Gap of a frustration-free condensate with 3 modes

N bosons with annihilators a, b, c have the Hamiltonian H/N, where H = 2B₁†B₁ + B₂†B₂ + 2B₃†B₃ + B₄†B₄ and
B₁ = 4a² − b²
B₂ = a² − c²
B₃ = 2ac − bc
B₄ = b² − 4c²
Bound the least nonzero level Δ as N → ∞.

All bounds are rounded outwards (lower ones down, upper ones up). The percentage width comes from the printed bounds.

H is a sum of positive terms hᵢⱼ, one for each pair of particles. On monomials in the creation operators it acts by differentiation, and is an integer matrix. Two particles: H = [[66,−16,−2], [−16,6,−8], [−2,−8,34]] on a²,b²,c²; H = [[8,−4], [−4,2]] on ac,bc; and H = 0 on any other pair. So a pair term has norm 70.

Upper bounds. A condensate φ on which every B vanishes has zero energy. Move one boson to an eigenvector of the weighted sum of ∇B∇Bᵀ/|φ|². That state is an eigenstate of H/N up to an error of order 1/√N, so each nonzero eigenvalue x is at least Δ. For example, by amplitudes a:b:c,
1:2:1 has [[70,−34,−2], [−34,25,−16], [−2,−16,34]]/3, x(x² − 43x + 396) = 0, so Δ ≤ (43 − √265)/2 ≤ 13.361.

Lower bounds. H² sums products of pair terms that coincide (≥ 0), share one particle (T) or are disjoint (R ≥ 0). If T + tR ≥ κH for n particles and some fixed t, averaging over the n-subsets of N particles gives T + tR(n − 3)/(N − 3) ≥ κH(N − 2)/(n − 2). For large N the left side is at most H², so Δ ≥ κ/(n − 2). For n = 3, κ is the least generalized eigenvalue away from the zero mode. On the classes of connected states on which H acts:
a³,a²b,ab²,ac²,b³,bc²: H = [[198,0,−16,−2,0,0], [0,66,0,0,−48,−2], [−48,0,6,−8,0,0], [−6,0,−8,50,0,−8], [0,−16,0,0,18,−8], [0,−2,0,−8,−24,38]], T = [[26136,0,−2112,−296,0,16], [0,512,0,16,−576,248], [−6336,0,512,−64,0,64], [−888,16,−64,1256,192,−624], [0,−192,0,64,216,−128], [48,248,64,−624,−384,440]], κ(κ⁴ − 154κ³ + 2344κ² + 81440κ − 1008000) = 0, κ = −21.24
a²c,abc,b²c,c³: H = [[82,−4,−16,−6], [−8,10,−8,0], [−16,−4,10,−24], [−2,0,−8,102]], T = [[2248,−264,−256,−504], [−528,64,48,240], [−256,24,184,−1728], [−168,40,−576,6936]], 209κ³ − 20432κ² + 422640κ − 66048 = 0, κ = 0.1575
That proves nothing.
For n = 4, t = 1, κ is the least generalized eigenvalue away from the zero mode. On the classes of connected states on which H acts:
the 9 states connected to a⁴: κ = −20.65
a³c,a²bc,ab²c,ac³,b³c,bc³: H = [[222,−4,−16,−6,0,0], [−12,84,−8,0,−48,−6], [−48,−8,18,−24,−12,0], [−6,0,−8,126,0,−12], [0,−16,−4,0,24,−24], [0,−2,0,−12,−24,108]], T + R = [[36048,−1056,−2624,−1488,384,96], [−3168,3152,−352,336,−1536,216], [−7872,−352,920,−2304,0,624], [−1488,112,−768,12336,384,−2688], [384,−512,0,384,840,−2208], [96,72,208,−2688,−2208,8664]], κ = 4.232
That proves nothing.

Lower bounds on Δ as n grows. Knabe's version uses only the n-particle gap ε and the pair term's norm, and the other columns are κ/(n − 2):
n | largest matrix | gap ε of H ≥ | Knabe (ε − 70)/(n − 2) | t = 0 | t = 1 | t = 100 | seconds
3 | 6 | 0.966 | none | fails (≈ −21) | fails (≈ −21) | fails (≈ −21) | 0.01
4 | 9 | 3.063 | none | fails (≈ −12) | fails (≈ −10) | 1.31 | 0.02
5 | 12 | 6.354 | none | fails (≈ −8.8) | fails (≈ −6.1) | 6.94 | 0.02
7 | 20 | 16.61 | none | fails (≈ −5.5) | fails (≈ −1.9) | 10.1 | 0.02
10 | 36 | 41.35 | none | fails (≈ −3.1) | 1.77 | 12.2 | 0.03
15 | 72 | 107.9 | 2.91 | fails (≈ −1.3) | 6.14 | 13.17 | 0.05
25 | 182 | 291.8 | 9.64 | 0.187 | 11.0 | 13.335 | 0.2

So 13.335 ≤ Δ ≤ 13.361, a width of 0.19% of the upper bound. A worst state (uncertified) at n = 25, t = 100 has mean composition 16:65:19%, against 17:67:17% (100% in all before rounding) for the best condensate above.